Positive operators on three qubits: is AB + BA ≥ 0?

X, Y, Z are Pauli matrices, and a string is a product of them. Show that A and B are nonnegative, and decide whether AB + BA ≥ 0, as it would be for numbers.
  (a) A = 6 − 4Z₁X₂ + Z₁Z₂ − Y₂Y₃; B = 8 + 4X₁X₂ − 3Z₁Z₂ − Z₃
  (b) A = 5 − 3Z₁X₂ − 2Z₁Z₂ − 2Y₂Y₃; B = 9 + 2X₁X₂ + 3Z₁Z₂ + 4Z₃
  (c) A = 3 + Z₁X₂ − Z₁Z₂ + 2Y₂Y₃; B = 7 − 2X₁X₂ − Z₁Z₂ + 4Z₃
  (d) A = 5 + Z₁X₂ + 3Z₁Z₂ + 3Y₂Y₃; B = 7 + 4X₁X₂ − Z₁Z₂ + 2Z₃

Bounds are rounded outwards (lower ones down, upper ones up).

(a) A sum Σ aP of mutually anticommuting strings squares to Σ a², so it is at least −√(Σ a²). Splitting the terms into such groups,
  −4Z₁X₂ + Z₁Z₂ − Y₂Y₃ ≥ −√(16 + 1 + 1) = −3√2
and A ≥ 6 − 3√2 ≥ 1.75. Likewise
  4X₁X₂ − 3Z₁Z₂ − Z₃ ≥ −8 (term by term)
and B ≥ 0. If A and B commuted, that would settle it. But AB − BA = −32iY₁ − 24iY₂ + 8iX₁Z₂Y₃ + 6iZ₁X₂Y₃ + 2iY₂X₃.

Anticommuting pairs drop out of the symmetric product: AB + BA = 90 + 8Z₁X₂Z₃ − 64Z₁X₂ − 8Y₁Y₂ − 2Z₁Z₂Z₃ − 20Z₁Z₂ − 16Y₂Y₃ + 48X₁X₂ − 12Z₃. The question is whether M = AB + BA = 90 + 2H is nonnegative, where H = 4Z₁X₂Z₃ − 32Z₁X₂ − 4Y₁Y₂ − Z₁Z₂Z₃ − 10Z₁Z₂ − 8Y₂Y₃ + 24X₁X₂ − 6Z₃.

Take the state (unnormalized, with Z = 1 on ↑):
  6|↑↑↑⟩ + 2|↑↓↑⟩ − |↑↓↓⟩ + 2|↓↑↑⟩ − |↓↑↓⟩ − 6|↓↓↑⟩ on sites 1, 2 and 3, with ⟨Z₃⟩ = 39/41, ⟨X₁X₂⟩ = −31/41, ⟨Y₁Y₂⟩ = 1, ⟨Z₁X₂⟩ = ⟨Z₁X₂Z₃⟩ = 24/41, ⟨Z₁Z₂⟩ = 31/41, ⟨Y₂Y₃⟩ = 12/41, ⟨Z₁Z₂Z₃⟩ = 33/41
This gives ⟨H⟩ = 4·(24/41) − 32·(24/41) − 4 − 33/41 − 10·(31/41) − 8·(12/41) + 24·(−31/41) − 6·(39/41) = −2253/41 ≤ −54.9512. Then ⟨M⟩ = 90 + 2·(−2253/41) = −816/41 ≤ −19.9024, so the inequality is false. M's least eigenvalue (uncertified) is about −20.935.

(b) Grouping the terms,
  −3Z₁X₂ − 2Z₁Z₂ − 2Y₂Y₃ ≥ −√(9 + 4 + 4) = −√17
and A ≥ 5 − √17 ≥ 0.87. Likewise
  2X₁X₂ + 3Z₁Z₂ + 4Z₃ ≥ −9 (term by term)
and B ≥ 0. But AB − BA = −12iY₁ + 18iY₂ + 8iX₁Z₂Y₃ − 12iZ₁X₂Y₃ − 16iY₂X₃.

Now AB + BA = 78 − 24Z₁X₂Z₃ − 54Z₁X₂ + 8Y₁Y₂ − 16Z₁Z₂Z₃ − 6Z₁Z₂ − 36Y₂Y₃ + 20X₁X₂ + 40Z₃. The question is whether M = AB + BA = 78 + 2H is nonnegative, where H = −12Z₁X₂Z₃ − 27Z₁X₂ + 4Y₁Y₂ − 8Z₁Z₂Z₃ − 3Z₁Z₂ − 18Y₂Y₃ + 10X₁X₂ + 20Z₃.

Take the state:
  2|↑↑↑⟩ − 2|↑↑↓⟩ + |↑↓↑⟩ − 6|↑↓↓⟩ − |↓↑↑⟩ + 6|↓↑↓⟩ + 2|↓↓↑⟩ − 2|↓↓↓⟩ on sites 1, 2 and 3, with ⟨Z₃⟩ = −7/9, ⟨X₁X₂⟩ = ⟨Z₁Z₂⟩ = −29/45, ⟨Y₁Y₂⟩ = −1, ⟨Z₁X₂⟩ = 28/45, ⟨Y₂Y₃⟩ = 4/9, ⟨Z₁X₂Z₃⟩ = −4/9, ⟨Z₁Z₂Z₃⟩ = 7/9
This gives ⟨H⟩ = −12·(−4/9) − 27·(28/45) + 4·(−1) − 8·(7/9) − 3·(−29/45) − 18·(4/9) + 10·(−29/45) + 20·(−7/9) = −2239/45 ≤ −49.7555. Then ⟨M⟩ = 78 + 2·(−2239/45) = −968/45 ≤ −21.5111, so the inequality is false. M's least eigenvalue is about −21.951.

(c) Grouping the terms,
  Z₁X₂ − Z₁Z₂ + 2Y₂Y₃ ≥ −√(1 + 1 + 4) = −√6
and A ≥ 3 − √6 ≥ 0.55. Likewise
  −2X₁X₂ − Z₁Z₂ + 4Z₃ ≥ −7 (term by term)
and B ≥ 0. But AB − BA = −4iY₁ + 2iY₂ + 8iX₁Z₂Y₃ − 4iZ₁X₂Y₃ + 16iY₂X₃.

Now AB + BA = 44 + 8Z₁X₂Z₃ + 14Z₁X₂ − 4Y₁Y₂ − 8Z₁Z₂Z₃ − 20Z₁Z₂ + 28Y₂Y₃ − 12X₁X₂ + 24Z₃. The question is whether M = AB + BA = 44 + 2H is nonnegative, where H = 4Z₁X₂Z₃ + 7Z₁X₂ − 2Y₁Y₂ − 4Z₁Z₂Z₃ − 10Z₁Z₂ + 14Y₂Y₃ − 6X₁X₂ + 12Z₃.

Take the state:
  |↑↑↑⟩ + 7|↑↑↓⟩ − 2|↑↓↑⟩ + 2|↓↑↑⟩ + |↓↓↑⟩ + 7|↓↓↓⟩ on sites 1, 2 and 3, with ⟨Z₃⟩ = −22/27, ⟨X₁X₂⟩ = ⟨Z₁Z₂⟩ = 23/27, ⟨Y₁Y₂⟩ = −1, ⟨Z₁X₂⟩ = ⟨Z₁X₂Z₃⟩ = −2/27, ⟨Y₂Y₃⟩ = −14/27, ⟨Z₁Z₂Z₃⟩ = −26/27
This gives ⟨H⟩ = 4·(−2/27) + 7·(−2/27) − 2·(−1) − 4·(−26/27) − 10·(23/27) + 14·(−14/27) − 6·(23/27) + 12·(−22/27) = −692/27 ≤ −25.6296. Then ⟨M⟩ = 44 + 2·(−692/27) = −196/27 ≤ −7.2592, so the inequality is false. M's least eigenvalue is about −7.427.

(d) Grouping the terms,
  Z₁X₂ + 3Z₁Z₂ + 3Y₂Y₃ ≥ −√(1 + 9 + 9) = −√19
and A ≥ 5 − √19 ≥ 0.64. Likewise
  4X₁X₂ − Z₁Z₂ + 2Z₃ ≥ −7 (term by term)
and B ≥ 0. But AB − BA = 8iY₁ + 2iY₂ − 24iX₁Z₂Y₃ − 6iZ₁X₂Y₃ + 12iY₂X₃.

Now AB + BA = 64 + 4Z₁X₂Z₃ + 14Z₁X₂ − 24Y₁Y₂ + 12Z₁Z₂Z₃ + 32Z₁Z₂ + 42Y₂Y₃ + 40X₁X₂ + 20Z₃. The question is whether M = AB + BA = 64 + 2H is nonnegative, where H = 2Z₁X₂Z₃ + 7Z₁X₂ − 12Y₁Y₂ + 6Z₁Z₂Z₃ + 16Z₁Z₂ + 21Y₂Y₃ + 20X₁X₂ + 10Z₃.

Take the state:
  6|↑↑↓⟩ − 3|↑↓↑⟩ − |↑↓↓⟩ − 3|↓↑↑⟩ − |↓↑↓⟩ − 6|↓↓↓⟩ on sites 1, 2 and 3, with ⟨Z₃⟩ = −14/23, ⟨X₁X₂⟩ = −13/23, ⟨Y₁Y₂⟩ = 1, ⟨Z₁X₂⟩ = −6/23, ⟨Z₁Z₂⟩ = 13/23, ⟨Y₂Y₃⟩ = −18/23, ⟨Z₁X₂Z₃⟩ = 6/23, ⟨Z₁Z₂Z₃⟩ = −22/23
This gives ⟨H⟩ = 2·(6/23) + 7·(−6/23) − 12 + 6·(−22/23) + 16·(13/23) + 21·(−18/23) + 20·(−13/23) + 10·(−14/23) = −1008/23 ≤ −43.8260. Then ⟨M⟩ = 64 + 2·(−1008/23) = −544/23 ≤ −23.6521, so the inequality is false. M's least eigenvalue is about −23.817.